Ground-state positivity for a compass model in a field on a star with three arms

Each site has a spin ½ with Pauli matrices X, Y, Z, and a string is a product of these. Without a trial state, bound ⟨O⟩ from below in every ground state, for
  (a) H = 2Y₁Y₂ + X₁X₃ + Z₁Z₄ − Z₁ − Z₂ − 2Z₃ − 2Z₄
    O = −X₁X₃
  (b) H = 3X₁X₂ + 3Z₁Z₃ + 3Y₁Y₄ − 2X₁ − X₂ − X₃ − X₄ − 2Z₁ − Z₂ − Z₃ − Z₄
    O = −X₁X₂
  (c) H = −Z₁Z₂ − X₁X₃ − Y₁Y₄ − X₁ − X₂ − X₃ − X₄ − Z₁ − Z₂ − Z₃ − Z₄
    O = Z₄
  (d) H = −Z₁Z₂ − X₁X₃ − Y₁Y₄ − X₁ − X₂ − X₃ − X₄
    O = Y₁Y₄

Lower bounds are rounded down. Percentages come from the rounded numbers as printed.

(a) No operator A can lower a ground state's energy E₀, so ⟨A†[H, A]⟩ = ⟨A†(H − E₀)A⟩ ≥ 0. Write Re for the Hermitian part. Take
  A₁ = 2Y₁Y₂Y₃ + Z₁Y₃Z₄ − Z₁Y₃ + 3iX₃
    [H, A₁] = 12Y₃ + 8iY₁Y₂X₃ + 4iZ₁X₃Z₄ − 4iZ₁X₃ + 4iY₁X₂Y₃
    Re(A₁†[H, A₁]) = 48Y₁Y₂ + 24Z₁Z₄ − 24Z₁ + 60Z₃ + 8Z₂ + 4X₁X₂Z₄ − 4X₁X₂ − 8Z₃Z₄
  A₂ = 6Z₃ + iX₁Y₃
    [H, A₂] = 4Z₁Y₂Y₃ − 12iX₁Y₃ − 2Z₃ − 2Y₁Y₃Z₄ + 2Y₁Y₃ − 4X₁X₃
    Re(A₂†[H, A₂]) = −24 − 4Y₁Y₂ − 74X₁X₃ − 2Z₁Z₄ + 2Z₁ + 4Z₃
Let W = Re(A₁†[H, A₁]) + 13Re(A₂†[H, A₂]), and compare it with O term by term:
operator | coefficient in W | in 962·O
X₁X₃ | 13·(−74) = −962 | −962
Y₁Y₂ | 48 + 13·(−4) = −4 | 0
Z₁Z₄ | 24 + 13·(−2) = −2 | 0
Z₁ | −24 + 13·2 = 2 | 0
Z₃ | 60 + 13·4 = 112 | 0
Z₂ | 8 | 0
X₁X₂Z₄ | 4 | 0
X₁X₂ | −4 | 0
Z₃Z₄ | −8 | 0
1 | 13·(−24) = −312 | 0
So 962·O = W + 312 + 4Y₁Y₂ + 2Z₁Z₄ − 2Z₁ − 112Z₃ − 8Z₂ − 4X₁X₂Z₄ + 4X₁X₂ + 8Z₃Z₄. As ⟨W⟩ ≥ 0 and no string's mean exceeds 1 in size, ⟨O⟩ ≥ (312 − 4 − 2 − 2 − 112 − 8 − 4 − 4 − 8)/962 = 84/481 ≥ 0.1746.

Numerically (uncertified) the least mean is 0.278, of which the bound proves 63%.

(b) Squares have nonnegative means in any state. A commutator with H has mean 0 in any eigenstate. Take
  A₁ = 9Y₂ − 3iX₁Z₂ − iZ₂ − 10iX₂
    [H, A₁] = 54iX₁Z₂ − 36Y₂ + 18Y₁Z₂Z₃ − 18Z₁Z₂Y₄ − 18iZ₂ − 12Y₁Z₂ + 18iX₂
    Re(A₁†[H, A₁]) = −648 − 594X₁X₂ − 54Z₁Z₃ − 54Y₁Y₄ + 126X₂ + 36Z₁ + 522Z₂ + 180Y₁Y₂Z₃ − 180Z₁Y₂Y₄ − 120Y₁Y₂
  A₂ = 6X₁X₂ − 3iY₁X₂Z₃ + 3iZ₁X₂Y₄ + 2iY₁X₂
    A₂†A₂ = 58 + 36Z₁Z₃ + 36Y₁Y₄ − 24Z₁ − 12Z₃
  A₃ = 10 − 4X₂ − 11Z₂ − 5iX₁Y₂
    A₃†A₃ = 262 − 80X₂ − 220Z₂ − 40X₁Z₂ + 110X₁X₂
  i[H, X₁Y₂]/2 = −3Z₂ − 3Y₁Y₂Z₃ + 3Z₁Y₂Y₄ + X₁Z₂ + 2Y₁Y₂ − X₁X₂, whose mean is 0
Let W = 2Re(A₁†[H, A₁]) + 3A₂†A₂ + 3A₃†A₃ + 120(i[H, X₁Y₂]/2):
operator | in W | in 978·O
X₁X₂ | 2·(−594) + 3·110 + 120·(−1) = −978 | −978
Z₁Z₃ | 2·(−54) + 3·36 = 0 | 0
Y₁Y₄ | 2·(−54) + 3·36 = 0 | 0
X₂ | 2·126 + 3·(−80) = 12 | 0
Z₁ | 2·36 + 3·(−24) = 0 | 0
Z₂ | 2·522 + 3·(−220) + 120·(−3) = 24 | 0
Y₁Y₂Z₃ | 2·180 + 120·(−3) = 0 | 0
Z₁Y₂Y₄ | 2·(−180) + 120·3 = 0 | 0
Y₁Y₂ | 2·(−120) + 120·2 = 0 | 0
Z₃ | 3·(−12) = −36 | 0
X₁Z₂ | 3·(−40) + 120 = 0 | 0
1 | 2·(−648) + 3·58 + 3·262 = −336 | 0
So 978·O = W + 336 − 12X₂ − 24Z₂ + 36Z₃. Thus ⟨O⟩ ≥ (336 − 12 − 24 − 36)/978 = 44/163 ≥ 0.2699.

Numerically the mean is 0.503, of which the bound proves 54%.

(c) Take
  A₁ = 7Y₄ − 4iX₄ + 4iZ₄
    [H, A₁] = 8Y₁Z₄ + 8Y₁X₄ − 14iZ₄ − 16Y₄ + 14iX₄
    Re(A₁†[H, A₁]) = −224 + 64Y₁Y₄ + 162X₄ + 162Z₄
  A₂ = 8Y₄ − 4iX₄ − 4Y₁ + 5iZ₄
    A₂†A₂ = 121 − 64Z₄ − 64Y₁Y₄ − 80X₄
  i[H, Y₄]/2 = Z₄ − X₄, whose mean is 0
Let W = Re(A₁†[H, A₁]) + A₂†A₂ + 82(i[H, Y₄]/2):
operator | in W | in 180·O
Z₄ | 162 − 64 + 82 = 180 | 180
Y₁Y₄ | 64 − 64 = 0 | 0
X₄ | 162 − 80 + 82·(−1) = 0 | 0
1 | −224 + 121 = −103 | 0
So 180·O = W + 103. As ⟨W⟩ ≥ 0, ⟨O⟩ ≥ 103/180 ≥ 0.5722.

Numerically the mean is 0.686, of which the bound proves 83%.

(d) Take
  A₁ = 7X₄ − 2iY₁Z₄
    [H, A₁] = 4X₁Z₂Z₄ − 4Z₁X₃Z₄ + 14iY₁Z₄ − 4X₄ − 4Z₁Z₄ + 4Y₁Y₄
    Re(A₁†[H, A₁]) = −56 + 8Z₁Z₂ + 8X₁X₃ + 106Y₁Y₄ + 8X₁ + 8X₄
  A₂ = 9Y₁Y₄ − X₄ − 4iX₁Z₂Y₄ + 4iZ₁X₃Y₄ + 4iZ₁Y₄
    A₂†A₂ = 130 − 72Z₁Z₂ − 72X₁X₃ − 72X₁ − 8X₁Z₂Z₄ + 8Z₁X₃Z₄ + 8Z₁Z₄ + 32X₃
  i[H, Y₁Z₄]/2 = −X₁Z₂Z₄ + Z₁X₃Z₄ + X₄ + Z₁Z₄ − Y₁Y₄, whose mean is 0
Let W = 9Re(A₁†[H, A₁]) + A₂†A₂ − 8(i[H, Y₁Z₄]/2):
operator | in W | in 962·O
Y₁Y₄ | 9·106 − 8·(−1) = 962 | 962
Z₁Z₂ | 9·8 − 72 = 0 | 0
X₁X₃ | 9·8 − 72 = 0 | 0
X₁ | 9·8 − 72 = 0 | 0
X₄ | 9·8 − 8 = 64 | 0
X₁Z₂Z₄ | −8 − 8·(−1) = 0 | 0
Z₁X₃Z₄ | 8 − 8 = 0 | 0
Z₁Z₄ | 8 − 8 = 0 | 0
X₃ | 32 | 0
1 | 9·(−56) + 130 = −374 | 0
So 962·O = W + 374 − 64X₄ − 32X₃. Thus ⟨O⟩ ≥ (374 − 64 − 32)/962 = 139/481 ≥ 0.2889.

Numerically the mean is 0.302, of which the bound proves 96%.